16 particles with the Coulomb repulsion 1/r in a periodic 2D cell

16 identical classical particles lie in a periodic cell of area 16, which is a 1 : √3 rectangle. They and their images interact by v(r) = 1/r, in a uniform neutralizing background. Enclose e₀, the least value of the energy per particle e.

Bounds, including those on the frustration, are rounded outwards (lower ones down, upper ones up). Gaps come from the printed bounds.

The edges are 3.039, 5.264, and the wave exp(2πik·x) with indices (n₁ n₂) has k² = q/27.713, where q = 3n₁² + n₂². Take Ewald's split v = s + w with s = erfc(√π r)/r, and let a hat denote the Fourier transform. Then e = b + ½ Σ s(r) + ½ Σ m ŵ(k). The first sum is over a particle's partners and images, averaged over particles, and the second over k ≠ 0, with m = |Σ exp(2πik·x)|²/256. The constant is b = [−ŝ(0) − w(0)]/2 = −2. Both sums are nonnegative, and a particle's own images give 8.44×10⁻¹⁵, so e₀ ≥ −2.0000.

A Bravais lattice fits if its reciprocal basis has integer indices with determinant ±16. The best found are:
basis | q | first three r (partners) | ½ Σ s | ½ Σ m ŵ | e, at most
(2 −4) (3 2) | 28, 31 | 1.005 (2), 1.058 (2), 1.186 (2) | 0.0218 | 0.0218 | −1.9564
(1 5) (3 −1) | 28, 28 | 1.005 (4), 1.316 (2), 1.52 (2) | 0.02421 | 0.02421 | −1.9515
(2 3) (2 −5) | 21, 37 | 0.871 (2), 1.155 (2), 1.37 (2) | 0.03724 | 0.03724 | −1.9255
(1 4) (3 −4) | 19, 43 | 0.828 (2), 1.246 (2), 1.316 (2) | 0.04804 | 0.04804 | −1.9039
None of 304 numerical descents beats the first.

Following Delsarte and Yudin, move a function g(x) = Σ g_k cos(2πk·x)/16 from the first sum to the second. Both stay nonnegative if g lies below s summed over images and g_k ≥ −ŵ(k), and the bound rises by [g₀ − g(0)]/2. Linear programs find g, and Taylor bounds on boxes prove the inequality. Gaps are relative to the 0.0436 between b and the upper bound. Unused waves have g_k = 0, so their ½ Σ m ŵ is dropped, which is listed for the best trial on the same scale. The relaxed (dual) optimum can give an unused wave an impossible m ≤ −0.002, and the first with k² < 5.5 is named.
q up to | waves | lower bound | gap | dropped | violated | seconds
9 | 16 | −1.9918 | 81% | 50% | m(1 3) = −0.54 | 0.2
16 | 32 | −1.9832 | 61% | 50% | m(1 4) = −0.26 | 0.1
31 | 60 | −1.9695 | 30% | 5.7% | m(3 4) = −0.24 | 0.2
61 | 110 | −1.9590 | 6.0% | under 0.1% | m(3 6) = −0.28 | 0.3
93 | 172 | −1.9583 | 4.4% | under 0.1% | m(4 7) = −0.032 | 0.8
139 | 250 | −1.9582 | 4.1% | under 0.1% | m(1 12) = −0.092 | 0.7
So −1.9582 ≤ e₀ ≤ −1.9564.

Some waves of the best certificate, with m averaged over those related by symmetry (uncertified; 0 means zero within the solvers' tolerance):
indices | number | q | k | ŵ | ŵ + g_k | m, relaxed | m, trial
(0 1) | 2 | 1 | 0.190 | 3.34 | 3.37 | 0 | 0
(1 0) | 2 | 3 | 0.329 | 1.24 | 1.26 | 0 | 0
(0 2) | 2 | 4 | 0.380 | 0.897 | 0.908 | 0 | 0
(2 1) | 4 | 13 | 0.685 | 0.126 | 0.104 | 0 | 0
(0 4) | 2 | 16 | 0.760 | 0.0748 | 0.0482 | 0 | 0
(2 2) | 4 | 16 | 0.760 | 0.0748 | 0.0493 | 0 | 0
(1 4) | 4 | 19 | 0.828 | 0.0458 | 0.0245 | 0 | 0
(2 3) | 4 | 21 | 0.871 | 0.0334 | 0.0117 | 0 | 0
(0 5) | 2 | 25 | 0.950 | 0.0182 | 0 | 0.024 | 0
(3 0) | 2 | 27 | 0.987 | 0.0135 | 0 | 0.061 | 0
(1 5) | 4 | 28 | 1.005 | 0.0117 | 0 | 0.20 | 0
(2 4) | 4 | 28 | 1.005 | 0.0117 | 0 | 0.098 | 0.50
(3 1) | 4 | 28 | 1.005 | 0.0117 | 0 | 0.16 | 0
(3 2) | 4 | 31 | 1.058 | 0.00759 | 0 | 0.20 | 0.50
(0 6) | 2 | 36 | 1.140 | 0.00375 | 0 | 0.47 | 0
(3 3) | 4 | 36 | 1.140 | 0.00375 | 0 | 0.32 | 0
(2 5) | 4 | 37 | 1.155 | 0.00327 | 0 | 0.28 | 0
(1 6) | 4 | 39 | 1.186 | 0.00248 | 0.00022 | 0 | 0.50
(3 4) | 4 | 43 | 1.246 | 0.00144 | 0.00037 | 0 | 0
(2 6) | 4 | 48 | 1.316 | 0.000738 | 0.00070 | 0 | 0
(5 2) | 4 | 79 | 1.688 | 1.37×10⁻⁵ | 0.00026 | 0 | 0.50
Over all waves, and from unrounded values, the trial's ½ Σ (ŵ + g_k) m is 27% of the gap, with 15% from (5 2), and its pairs' s − g is the rest.

The infinite triangular crystal has e = −1.96052. This cell provably frustrates it, by between 0.0023 and 0.0042 per particle.